Frustrating spins 1/2 and 1 on a chain of three edge-sharing tetrahedra

Sites 1, 2, 7, 8 have spin s = 1; sites 3, 4, 5, 6 have spin s = 1/2. H = Σ J Sᵢ·Sⱼ over 16 bonds:
J = 1 on 1–2, 1–3, 1–4, 3–5, 3–6, 4–5, 4–6, 5–7, 5–8, 6–7, 6–8
J = x on 2–3, 2–4, 3–4, 5–6, 7–8
As x rises from 0, bound the first point x* at which the ground state's total spin changes.

Bounds are rounded outwards (lower ones down, upper ones up), and the intercepts and slopes of the states' lines are rounded up. Percentages come from the printed bounds.

Write H = A + xB. For x ≤ 0, Lieb–Mattis applies to the sublattices {1,5,6} and {2,3,4,7,8}, of spins 1 + 2×1/2 = 2 and 3×1 + 2×1/2 = 4, so S = 2. Let E be the lowest energy with S = 2, and F that of the other 6 sectors. Certified diagonalization (<0.1 s) gives, at x = 0:
S | multiplets | energy ≥ | slope ⟨B⟩ ≤
0 | 30 | −5.511 | 2.301
1 | 72 | −6.318 | 2.011
2 | 76 | −6.845 | 2.441
3 | 52 | −5.056 | 2.411
4 | 24 | −2.470 | 2.355
5 | 7 | 0.785 | 2.352
The one sector left out has energy ≥ 4.999.

Split B into solvable pieces, with S(…) summing spins:
  0.5 S(2,3,4)² ≥ 0
  S₅·S₆ ≥ −(1/2)×(1/2 + 1) = −0.75
  S₇·S₈ ≥ −1×(1 + 1) = −2
Subtract the squares' s(s+1) terms, 0.5×2 + 1×0.75 = 1.75. So B ≥ −0.75 − 2 − 1.75 = −4.5. By Weyl, F ≥ −6.318 − 4.5x while E's state at x = 0 gives E ≤ −6.844 + 2.441x, so x* ≥ 0.526/6.941 ≥ 0.0757.

E and F are concave, so they lie above their chords and below their states' lines ⟨A⟩ + x⟨B⟩. The spin holds while one of E's lines is under F's chords, and has changed once one of F's lines is under E's chords. A coarse scan first finds the spin changed at x = 0.5, so start there.
x = 0.5: E ≥ −5.635 with line −6.831 + 2.393x, and F ≥ −5.649 (S = 1) with line −5.801 + 0.307x.
  −6.831 + 2.393x minus F's chord is −0.513 at 0 and 0.0145 at 0.5, so x* ≥ 0.5×0.513/0.5275 ≥ 0.4862.
  −5.801 + 0.307x minus E's chord is 1.044 at 0 and −0.0125 at 0.5, so x* ≤ 0.5×1.044/1.0565 ≤ 0.4941.
x = 0.49: E ≥ −5.6588 with line −6.8318 + 2.394x, and F ≥ −5.6511 (S = 1) with line −5.8028 + 0.3098x.
  [0, 0.49] is safe: at worst, at 0.49, −5.658 < −5.652.
  −6.8318 + 2.394x minus F's chord is −0.00764 at 0.49 and 0.0142 at 0.5, so x* ≥ 0.49 + 0.01×0.00764/0.02184 ≥ 0.4934.
  −5.8028 + 0.3098x minus E's chord is 0.007802 at 0.49 and −0.0129 at 0.5, so x* ≤ 0.49 + 0.01×0.007802/0.020702 ≤ 0.4938.

So 0.4934 ≤ x* ≤ 0.4938. The width is 0.081% of the lower end, and Weyl's bound reached 15% of that end. To first order in x, S = 1 would cross at (−6.318 + 6.845)/(2.441 − 2.011) ≈ 1.23. Classical spins start to cant near 0.500. Further diagonalization finds a ground state with S = 1 at x = 0.495 and 0.5; S = 0 at x = 1 and 1.5; S = 0 or 1 (tied to rounding) at x = 2; S = 1 at x = 3, 5 and 10.